Moment hierarchy for the spin-1/2 XXZ model on the stacked triangular lattice, J = (−1, 0.5), Δ = 2

Spins 1/2 with Pauli matrices X, Y, Z sit on the infinite stacked triangular lattice (identical layers directly above each other). Its 3D cell has one site (A), and A(1,0,0) is A shifted by (1,0,0) cells. Each cell's four bonds form two symmetry classes:
class 1, J₁ = −1: A–A(1,0,0), A–A(0,1,0), A–A(1,−1,0) (in a layer, making sheets)
class 2, J₂ = 0.5: A–A(0,0,1) (between layers, making chains)
H = Σ J (XᵢXⱼ + YᵢYⱼ + Δ ZᵢZⱼ) counts each bond once, with Δ = 2. Bound the ground-state energy per site, e.

Bounds and proved ranges are rounded outwards (lower ends down, upper ends up). Gaps and percentages come from the printed numbers.

Let t₁, t₂ be the means of ⟨XX + YY⟩ over each class and z₁, z₂ those of ⟨ZZ⟩ over each class. Then e = −3t₁ + 0.5 t₂ − 6z₁ + z₂. Averaged over spin rotations about z, a bond has ⟨XX⟩ = ⟨YY⟩ = t/2. One bond splits into blocks with ZZ = −1 and 1, with levels 0, 4, −2 in class 1; −2, 0, 1 in class 2. Term by term, e ≥ −4 × 2 = −8.0000.

Any state bounds e from above. These repeat a unit along the given cell vectors, perhaps with commuting or disjoint gates on top, so that interval arithmetic can evaluate them on the infinite lattice.
optimized unit | repeated by | e ≤
two unentangled spins | (1,0,0) (0,1,0) (0,0,2) | −7 + 10⁻⁶
two spins with 8 commuting gates exp(−iθSᶻSᶻ), one a bond, in local axes | (1,0,0) (0,1,0) (0,0,2) | −7.0192
one 16-site cluster | (3,−2,0) (1,2,0) (0,0,2) | −7.0098
one 16-site cluster joined by four 4-site gates | (3,−2,0) (1,2,0) (0,0,2) | −7.0146

The matrix ⟨P†Q⟩ over any list of operators is positive semidefinite in every state. A ground state averaged over symmetries keeps its energy, so entries can be equated under translations and 24 point operations, and many vanish or coincide by spin symmetries and time reversal. Optimizing over the remaining entries, or moments, is a semidefinite program, whose dual certificate is verified in interval arithmetic. The list is centred on A, with 1 included, and reach is the sum of an operator's sites' distances from the centre, in bonds. For example, with A, A(1,0,0), A(0,0,1), A(−1,0,0) as sites 0 to 3, the matrix's real part includes
P \ Q | X₀ | X₁ | X₂ | iZ₀Y₂ | iZ₀Y₃
X₀ | 1 | (1/2)t₁ | (1/2)t₂ | (1/2)t₂ | (1/2)t₁
X₁ | (1/2)t₁ | 1 | ⟨X₁X₂⟩ | 0 | 0
X₂ | (1/2)t₂ | ⟨X₁X₂⟩ | 1 | −z₂ | 0
iZ₀Y₂ | (1/2)t₂ | 0 | −z₂ | 1 | ⟨X₁X₂⟩
iZ₀Y₃ | (1/2)t₁ | 0 | 0 | ⟨X₁X₂⟩ | 1

rung | operators added (how many) | moments | e ≥ | relative gap to −7.0192 | uncertified t₁, t₂, z₁, z₂ | seconds
1 | X, Y, Z to reach 1 (27); H's own bond strings to reach 1 (24) | 12 | −7.0390 | 0.28% | 0.01, −0.16, 0.99, −0.99 | <0.1
2 | X, Y, Z to reach 3 (273); H's own bond strings to reach 2 (42) | 120 | −7.0390 | 0.28% | 0.01, −0.16, 0.99, −0.99 | 0.2
3 | other Pauli strings on bonds to reach 2 (84) | 141 | −7.0230 | 0.054% | 0.002, −0.09, 1.00, −1.00 | 0.3
4 | products of spins two steps apart to reach 2 (432) | 605 | −7.0213 | 0.030% | 0.001, −0.09, 1.00, −1.00 | 2
5 | X, Y, Z to reach 4 (567); H's own bond strings to reach 3 (174); three-spin products to reach 2 (756) | 3254 | −7.0202 | 0.014% | 0.001, −0.08, 1.00, −1.00 | 39
Three-spin products live on connected triples.

Starting from rung 4's −7.0213, each group of operators is either dropped or extended by one shell, and the extensions' gains were used to choose rung 5:
operators | e ≥ if dropped | next reach (how many) | moments | e ≥ if extended
X, Y, Z | −7.0226 | 4 (567) | 695 | −7.0211
H's own bond strings | −7.0221 | 3 (174) | 1054 | −7.0210
other Pauli strings on bonds | −7.0231 | 3 (348) | 1115 | −7.0210
products of spins two steps apart | −7.0230 | 3 (864) | 1437 | −7.0211
three-spin products | absent | 2 (756) | 1484 | −7.0203
Of the extensions that were run, that of three-spin products gains most, 0.001 or 48% of that rung's gap.

Rung 5 raises the −8.0000 found by hand to −7.0202, with a separate certificate that isn't printed. So −7.0202 ≤ e ≤ −7.0192. Quantum Monte Carlo on 1000 sites at temperature 1/10 gives an uncertified −7.0197 ± 0.0009. Minimizing and maximizing a mean under rung 4 and e ≤ −7.0192 bounds it too.
symmetry-averaged mean | rung 5, uncertified | best trial state | proved range
t₁ | 0.001 | 0.000 | −0.001 to 0.004
t₂ | −0.081 | −0.077 | −0.112 to −0.058
z₁ | 0.997 | 0.997 | not run
z₂ | −0.998 | −0.999 | ≤ −0.995
XX on A–A(1,0,1) (2 steps) | −0.004 | not run | −0.011 to 0.002
XX on A–A(1,1,0) (2 steps) | 0.0001 | not run | −0.001 to 0.002
XX on A–A(1,1,1) (3 steps) | −0.001 | not run | −0.010 to 0.008
XX on A–A(2,0,1) (3 steps) | −0.001 | not run | not run
XX on A–A(1,1,2) (4 steps) | 0.001 | not run | not run

At other values of Δ, rung 4 and a state with commuting gates, its repeating unit and angles chosen afresh for each row, give these bounds, beside the rung's uncertified means:
Δ | e ≥ | e ≤ | relative gap | t₁ | t₂ | z₁ | z₂ | XX on A–A(1,0,1)
0.5 | −3.6028 | −3.5625 | 1.1% | 1.05 | −1.05 | −0.07 | −0.07 | −0.49
1 | −3.5818 | −3.5383 | 1.2% | 0.66 | −0.83 | 0.33 | −0.42 | −0.35
1.5 | −5.2805 | −5.2756 | 0.093% | 0.003 | −0.12 | 0.99 | −1.00 | −0.01
2.5 | −8.7665 | −8.7653 | 0.014% | 0.001 | −0.07 | 1.00 | −1.00 | −0.003
3 | −10.5136 | −10.5128 | 0.0076% | 0.0003 | −0.05 | 1.00 | −1.00 | −0.002
4 | −14.0101 | −14.0096 | 0.0036% | 0.0001 | −0.04 | 1.00 | −1.00 | −0.001